Interstitial ordering on the fcc lattice, with a hard core, V₃, V₄, V₅ and V₆

The infinite fcc lattice consists of the integer points (x, y, z) with x + y + z even, with metric R² = x² + y² + z². Each site has an occupation n = 0 or 1, and H = Σ V nᵢnⱼ, counting each pair once, with couplings labelled by symmetry class. No two particles may form a pair of class 1 or 2. The particles model guest atoms in the octahedral holes of an fcc host, ignoring any lower symmetry of the host.

class | R² | example | pairs per site
1 | 2 | (0,0,0) to (1,1,0) | 6
2 | 4 | (0,0,0) to (2,0,0) | 3
3 | 6 | (0,0,0) to (2,1,1) | 12
4 | 8 | (0,0,0) to (2,2,0) | 6
5 | 10 | (0,0,0) to (3,1,0) | 12
6 | 12 | (0,0,0) to (2,2,2) | 4

Bound the least energy per site E₀ at each filling θ from 0 to close packing, for (V₃, V₄, V₅, V₆) = (4, −2, 1, 2), (−3, 1, 1, −2) and (20, 3, 6, −8).

With spatial averages θ = ⟨n⟩ and P = ⟨nᵢnⱼ⟩, the energy per site is E = 12V₃P₃ + 6V₄P₄ + 12V₅P₅ + 4V₆P₆. An inequality that holds in every state of a small cluster can be averaged over all the cluster's symmetry images. That makes it a linear constraint on these moments in any configuration, periodic or not. Below, a, b, c, … are the values on a cluster's sites, in order, and brackets give the classes of their pairs. Coexisting domains of two structures attain the chord between their points (θ, E). Kanamori's method proves a chord to be E₀ by writing E minus the chord as a sum of nonnegative terms.

For (4, −2, 1, 2), E = 48P₃ − 12P₄ + 12P₅ + 8P₆. A search of periodic cells suggests these structures, with moments (θ, P₃, P₄, P₅, P₆):
I: the empty lattice; (0, 0, 0, 0, 0); E = 0
II: particles only at (0,0,0), with periods (2,2,0), (2,0,2), (0,2,2) (8-site cell); (1/8, 0, 1/8, 0, 0); E = −3/2
III: particles only where 3x + 5y − z ≡ 0 mod 12 (6-site cell); (1/6, 1/18, 1/36, 1/36, 0); E = 8/3

On the 15-site cluster a (1,0,−1), b (0,1,−1), c (1,−1,0), d (0,0,0), e (2,0,0), f (−1,1,0), g (1,1,0), k (0,2,0), l (0,−1,1), m (−1,0,1), o (1,0,1), p (2,1,1), r (1,2,1), s (0,0,2), t (1,1,2), add these lines, whose means follow the arrows:
  2(b + l + p) + f + k + m + r + s + t → 12θ
  −(al + ap + bc + be + cp + dr + dt + el + fo + fr + fs + gm + gs + km + ko + kt + mt + rs) − 2(bm + bo + br + dp + fl + gl + kp + lt + ps) → −36P₃
  −(am + ar + cf + ct + ek + es) − 2(bl + bp + lp) → −12P₄
  as + at + bs + bt + ck + cr + ef + em + fp + kl + lr + mp → 12P₅
Over 175 allowed states the least sum is 0, so L₁ = θ − 3P₃ − P₄ + P₅ ≥ 0.
Chord I–II is exact, as E + 12θ = 12L₁ + 84P₃ + 8P₆ ≥ 0.
On the 8-site cluster a (1,0,−1), b (1,−1,0), c (0,0,0), d (2,0,0), e (1,1,0), f (0,−1,1), g (1,0,1), k (0,1,1), add:
  −(a + b + c + d + e + f + g + k) → −8θ
  af + ak + bk + df + dk + ef → 6P₃
Over 15 allowed states the least sum is −1, so L₂ = 1 − 8θ + 6P₃ ≥ 0.
Chord II–III is exact, as E − (100θ − 14) = 12L₁ + 14L₂ + 8P₆ ≥ 0.
On the tetrahedron a (0,−1,−1), b (2,0,0), c (1,1,0), d (1,0,1) [bc, bd, cd excluded; ab, ac, ad in class 3], the integer N = b+c+d−a has ⟨N⟩ = 2θ and ⟨N²⟩ = 4θ − 6P₃, so N(N−1) ≥ 0 gives L₃ = θ − 3P₃ ≥ 0.
Also 1/6 − θ = (1/6)L₂ + (1/3)L₃, so III is close-packed.

So at chemical potential μ the ground state has θ = 1/8 for −12 < μ < 100. A linear program at fixed θ also bounds E₀, starting from the range that the one-site moment leaves each term alone (Fréchet's inequalities). The table gives its bound at the θ of II and III as larger clusters are admitted, and the worst gap there, relative to |E| = 8/3 of III.

θ | 1/8 | 1/6 | gap
each term alone (Fréchet) | −3/2 | −2 | 175%
plus L on ≤ 4 sites | −3/2 | −2 | 175%
plus L on ≤ 8 sites | −3/2 | 2/3 | 75%
plus L on ≤ 15 sites | −3/2 | 8/3 | 0

For (−3, 1, 1, −2), E = −36P₃ + 6P₄ + 12P₅ − 8P₆. The candidates are:
I: θ = 0, E = 0
IV: particles only at (0,0,0), with periods (1,1,2), (−1,2,1), (2,2,−2) (9-site cell); (1/9, 1/36, 0, 0, 1/36); E = −11/9
III: θ = 1/6, E = −3/2

On a (0,0,0), b (2,0,0), c (0,2,0), d (2,2,0), e (1,1,2) [ab, ac, bd, cd excluded; ae, be, ce, de in 3; ad, bc in 4], N = a+b+c+d−e has ⟨N⟩ = 3θ and ⟨N²⟩ = 5θ − 8P₃ + 4P₄, so N(N−1) ≥ 0 gives L₄ = θ − 4P₃ + 2P₄ ≥ 0.
On a (0,0,0), b (1,1,0), c (1,0,1), d (0,1,1), e (2,2,2) [ab, ac, ad, bc, bd, cd excluded; be, ce, de in 3; ae in 6], N = a+b+c+d−e has ⟨N⟩ = 3θ and ⟨N²⟩ = 5θ − 6P₃ − 2P₆, so N(N−1) ≥ 0 gives L₅ = θ − 3P₃ − P₆ ≥ 0.
Chord I–IV is exact, as E + 11θ = 3L₄ + 8L₅ + 12P₅ ≥ 0.
On a (1,0,−1), b (0,1,−1), c (2,1,−1), d (1,−1,0), e (0,0,0), f (2,0,0), g (1,1,0), k (0,2,0), l (2,2,0), m (0,−1,1), o (2,−1,1), p (1,0,1), r (0,1,1), s (2,1,1), t (1,2,1), u (0,0,2), v (2,0,2), w (1,1,2), add:
  2(b + c + k + l + m + o + u + v) + a + d + t + w → 20θ
  −(bf + ce + eo + fm + ks + lr + rv + su) − 2(ak + al + bp + bt + cp + ct + du + dv + gm + go + gu + gv + kp + lp + mw + ow) − 3(am + ao + bd + cd + kw + lw + tu + tv) → −64P₃
  −2(at + bm + co + dw + ku + lv) → −12P₄
  4(aw + dt) + au + av + bu + bw + cv + cw + dk + dl + km + lo + mt + ot → 20P₅
  −4(bo + cm + kv + lu) → −16P₆
Over 265 allowed states the least sum is 0, so L₆ = 5θ − 16P₃ − 3P₄ + 5P₅ − 4P₆ ≥ 0.
On a (1,0,−1), b (0,1,−1), c (2,1,−1), d (1,2,−1), e (1,−1,0), f (0,0,0), g (2,0,0), k (−1,1,0), l (1,1,0), m (3,1,0), o (0,2,0), p (2,2,0), r (1,3,0), s (1,0,1), t (0,1,1), u (2,1,1), v (1,2,1), w (0,0,2), β (2,0,2), γ (1,1,2), ζ (0,2,2), η (2,2,2), add:
  8γ + 4(w + β + ζ + η) + e + k + m + r − 4(a + b + c + d + f + g + l + o + p) → −8θ
  4(ao + ap + bg + bp + cf + co + df + dg) − (ak + am + be + br + ce + cr + dk + dm + et + eu + ks + kv + ms + mv + rt + ru) − 4(ew + eβ + kw + kζ + lw + lβ + lζ + lη + mβ + mη + rζ + rη + sζ + sη + tβ + tη + uw + uζ + vw + vβ) − 8(fγ + gγ + oγ + pγ) → −96P₃
  12(fp + go) + 6(av + bu + ct + ds) − 4(eγ + kγ + mγ + rγ) → 32P₄
  4(ar + bm + ck + de + eo + ep + ev + fm + fr + gk + gr + kp + ku + mo + mt + rs) → 64P₅
  −4(fη + gζ + oβ + pw) → −16P₆
Over 881 allowed states the least sum is −4, so L₇ = 1 − 2θ − 24P₃ + 8P₄ + 16P₅ − 4P₆ ≥ 0.
Chord IV–III is exact, as E − (−5θ − 2/3) = (11/15)L₄ + (64/15)L₅ + (4/15)L₆ + (2/3)L₇ ≥ 0.
So θ = 1/9 for −11 < μ < −5.

For (20, 3, 6, −8), E = 240P₃ + 18P₄ + 72P₅ − 32P₆. The candidates are:
I: θ = 0, E = 0
V: particles only at (0,0,0), with periods (2,2,2), (2,−2,2), (−2,2,2) (16-site cell); (1/16, 0, 0, 0, 1/16); E = −2
II: θ = 1/8, E = 9/4
III: θ = 1/6, E = 95/6

Chord I–V is exact, as E + 32θ = 32L₅ + 336P₃ + 18P₄ + 72P₅ ≥ 0.
On the tetrahedron a (0,0,0), b (1,1,0), c (−2,2,0), d (0,0,2) [ab, ad excluded; bd in 3; ac in 4; bc in 5; cd in 6], N = a+b−c+d has ⟨N⟩ = 2θ and ⟨N²⟩ = 4θ + 2P₃ − 2P₄ − 2P₅ − 2P₆, so N(N−1) ≥ 0 gives L₈ = θ + P₃ − P₄ − P₅ − P₆ ≥ 0.
On a cluster of 24 sites, optimized weights (not listed), checked on all 1,190 allowed states, give L₉ = 3 − 43θ + 93P₃ + 19P₄ + 36P₅ − 5P₆ ≥ 0.
Chord V–II is exact, as E − (68θ − 25/4) = (259/12)L₈ + (25/12)L₉ + (74/3)P₃ + (223/12)P₅ ≥ 0.
On a (1,0,−1), b (0,1,−1), c (1,−1,0), d (0,0,0), e (2,0,0), f (−1,1,0), g (1,1,0), k (0,2,0), l (1,0,1), m (0,1,1), add:
  −(a + b + c + d + e + f + g + k + l + m) → −10θ
  af + ak + am + bc + be + bl + cm + em + fl + kl → 10P₃
  cf + ek → 2P₄
  ck + ef → 2P₅
Over 25 allowed states the least sum is −1, so L₁₀ = 1 − 10θ + 10P₃ + 2P₄ + 2P₅ ≥ 0.
On a (0,0,0), b (2,0,0), c (1,1,0), d (0,2,0), e (2,2,0), f (1,0,1), g (0,1,1), k (2,1,1), l (1,2,1), m (0,0,2), o (2,0,2), p (1,1,2), r (0,2,2), s (2,2,2), add:
  −(a + b + d + e + m + o + r + s) − 4(c + f + g + k + l + p) → −32θ
  ak + al + ap + bg + bl + bp + cm + co + cr + cs + df + dk + dp + ef + eg + ep + fr + fs + go + gs + km + kr + lm + lo → 24P₃
  −2(as + br + do + em) → −8P₆
Over 77 allowed states the least sum is −4, so L₁₁ = 1 − 8θ + 6P₃ − 2P₆ ≥ 0.
Chord II–III is exact, as E − (326θ − 77/2) = 27L₁ + (45/2)L₁₀ + 16L₁₁ ≥ 0.
So θ = 1/16 for −32 < μ < 68 and θ = 1/8 for 68 < μ < 326.

The searches whose results were kept took 1 s, with candidate clusters and inequalities already listed.